Bounds on the magnetization of the Kondo lattice model on a chain with triangles and three sites per cell at n = 10/9

Spin-½ electrons move on an infinite one-dimensional lattice with sites A, B and C in each cell. Each site i also has a localized spin ½, labelled i′. Each cell's bonds, with the far end's cell offset in brackets, are of four types:
  α: A–B
  β: B–C
  γ: A–A(1)
  δ: A–B(1), B–A(1)
Coordination numbers are 5 for A, 4 for B, and 1 for C.

  H = −Σ_bonds t T_ij + Σ_sites J_K S_i·S_i′,

with T_ij = Σ_σ (c†_iσ c_jσ + h.c.), n_i = n_i↑ + n_i↓ and S_i the spin at i. Here t = 1 and J_K = 2. There are n = 10/9 electrons per site, or 10/3 per cell. Let m be twice the total Sᶻ per site, and e(m) the lowest energy per site at that m. How large can m be in a ground state, with and without a field term −b m?

Bounds are rounded outwards (lower ones down, upper ones up), the lines' intercepts down and trial values Φ up; a tiny safety margin can shift even round values. Percentages come from the printed numbers, and the percentage of saturation is rounded up.

Lower bounds come from Anderson's argument. In a symmetry-averaged state equivalent terms have equal means, so one cell of H − μ Σ n_i − 2bSᶻ has the same mean as any cluster operator h with the same total coefficient for each type of term. That mean is at least the lowest level of h over all particle numbers, or the sum of these if several clusters share h. The coefficients are optimized on the sites A0 B0 A1 (I) and A0 B0 C0 (II), and then on A0 A1 B1 C1 A2, there with T_ij and S_i·S_j allowed on further pairs, in 3 s a point. Sites are named by position, so B1 is site B of cell 1. Upper bounds are from matrix-product states of bond dimension up to 56. The gap between the two is given relative to the energy 0.583 that the lowest trial state gains over uncorrelated sites, filled at random so as to minimize just the on-site terms. These have energy −1.333.

At m = 7/9, with sites numbered from 1 as listed, the coefficients on three sites, at μ = 1.59 and b = 0.43, round to
  h on I = −T_12 − T_13 − 2 T_23 + 2 S_3·S_3′ + 1.76 S_2·S_2′ − 0.6 n_1 − 0.99 n_3 − 1.19 n_2 − 0.19 Sᶻ_1 − 0.67 Sᶻ_3 − 0.86 Sᶻ_3′ − 0.63 Sᶻ_2 − 0.83 Sᶻ_2′.
  h on II = −T_23 + 0.24 S_2·S_2′ + 2 S_3·S_3′ − 0.4 n_2 − 1.59 n_3 − 0.23 Sᶻ_2 − 0.03 Sᶻ_2′ − 0.86 Sᶻ_3 − 0.86 Sᶻ_3′.
With 0, 1, 2, … electrons the lowest levels are about −0.85, −5.12, −8.408, −8.405, −8.395, −8.03, −6.41 on I; −0.45, −3.44, −4.868, −4.868, −4.868, −4.860, −4.43 on II. The proved minima give e ≥ [−8.4079 − 4.8679 + 1.59 × 10/3 + 0.43 × 7/3]/3 ≥ −2.325. A separate certificate, not shown, has less rounded coefficients, and its own minima over all particle numbers give −2.322.

At m = 5/3, the coefficients on three sites, at μ = −0.23 and b = 3.26, round to
  h on I = −T_12 − T_13 − 2 T_23 + 0.85 S_1·S_1′ + 1.15 S_3·S_3′ + 2 S_2·S_2′ + 0.26 n_1 − 0.03 n_3 + 0.26 n_2 − 2.03 Sᶻ_1 − 4.49 Sᶻ_3 − 2.66 Sᶻ_1′ − 3.86 Sᶻ_3′ − 5.78 Sᶻ_2 − 6.52 Sᶻ_2′.
  h on II = −T_23 + 2 S_3·S_3′ − 0.03 n_2 + 0.23 n_3 − 0.74 Sᶻ_2 − 6.52 Sᶻ_3 − 6.52 Sᶻ_3′.
The levels are about −6.52, −11.08, −11.944, −11.987, −11.987, −9.87, −5.54 on I; −3.26, −6.186, −6.190, −6.190, −6.190, −6.185, −2.86 on II. The proved minima give e ≥ [−11.9872 − 6.1901 − 0.23 × 10/3 + 3.26 × 5]/3 ≥ −0.882. A separate certificate with less rounded coefficients gives −0.881.

The table's other lower bounds, including all those on 5 sites, come from separate certificates that are not shown. Unless stated otherwise, what follows uses the better lower bound in each row. Full polarization is m = 17/9. Each certificate holds at every m, as a line of slope b below e(m).
m | lower bound, 3 sites | lower bound, 5 sites | upper bound | gap | the better bound's line
0 | −2.469 | −2.113 | −1.916 | 34% | −2.113
7/9 | −2.322 | −1.880 | −1.649 | 40% | −2.355 + 0.61m
1 | −2.192 | −1.733 | −1.510 | 38% | −2.486 + 0.753m
11/9 | −1.944 | −1.471 | −1.267 | 35% | −3.055 + 1.296m
13/9 | −1.463 | −1.128 | −0.953 | 30% | −3.83 + 1.87m
5/3 | −0.881 | −0.710 | −0.521 | 32% | −3.91 + 1.92m
17/9 | −0.028 | −0.028 | 0.033 | 10% | –
At full polarization any large enough b will do, so no line is listed.

Without a field, no line may lie above a trial energy at the ground state's m. Here the state with m = 0 reaches −1.916, so m ≤ (−1.916 + 2.355)/0.61 ≤ 0.72. That is 39% of saturation at most. By convexity and spin reversal e(0) is the minimum, so full polarization costs at least −0.028 + 1.916 = 1.888 and at most 0.033 + 2.113 = 2.146 per site. To beat the state with m = 5/3, saturation needs b ≥ (−0.028 + 0.521)/(2/9) ≥ 2.218.

In a field, m minimizes e − bm. A line a + sm and a trial value Φ of e − bm then require a + (s − b)m ≤ Φ.
  At b = 0.4 the state with m = 7/9 reaches −1.960, so m ≤ (−1.960 + 3.055)/(1.296 − 0.4) ≤ 1.23.
  At b = 0.8 the state with m = 1 reaches −2.310, so m ≥ (−2.310 + 2.113)/(0 − 0.8) ≥ 0.24 and m ≤ (−2.310 + 3.830)/(1.87 − 0.8) ≤ 1.43.
  At b = 1.2 the state with m = 11/9 reaches −2.733, so m ≥ (−2.733 + 2.355)/(0.61 − 1.2) ≥ 0.64 and m ≤ (−2.733 + 3.910)/(1.92 − 1.2) ≤ 1.64.
  At b = 1.5 the state with m = 13/9 reaches −3.119, so m ≥ (−3.119 + 2.355)/(0.61 − 1.5) ≥ 0.85.

Convexity also brackets the field that holds a given m between chords:
  m = 7/9: b ≥ (−1.880 + 1.916)/(7/9) ≥ 0.04 and b ≤ (−1.267 + 1.880)/(4/9) ≤ 1.38
  m = 1: b ≥ (−1.733 + 1.916) ≥ 0.18 and b ≤ (−0.953 + 1.733)/(4/9) ≤ 1.76
  m = 11/9: b ≥ (−1.471 + 1.649)/(4/9) ≥ 0.40 and b ≤ (−0.521 + 1.471)/(4/9) ≤ 2.14
  m = 13/9: b ≥ (−1.128 + 1.510)/(4/9) ≥ 0.85 and b ≤ (0.033 + 1.128)/(4/9) ≤ 2.62
  m = 5/3: b ≥ (−0.710 + 1.267)/(4/9) ≥ 1.25 and b ≤ (0.033 + 0.710)/(2/9) ≤ 3.35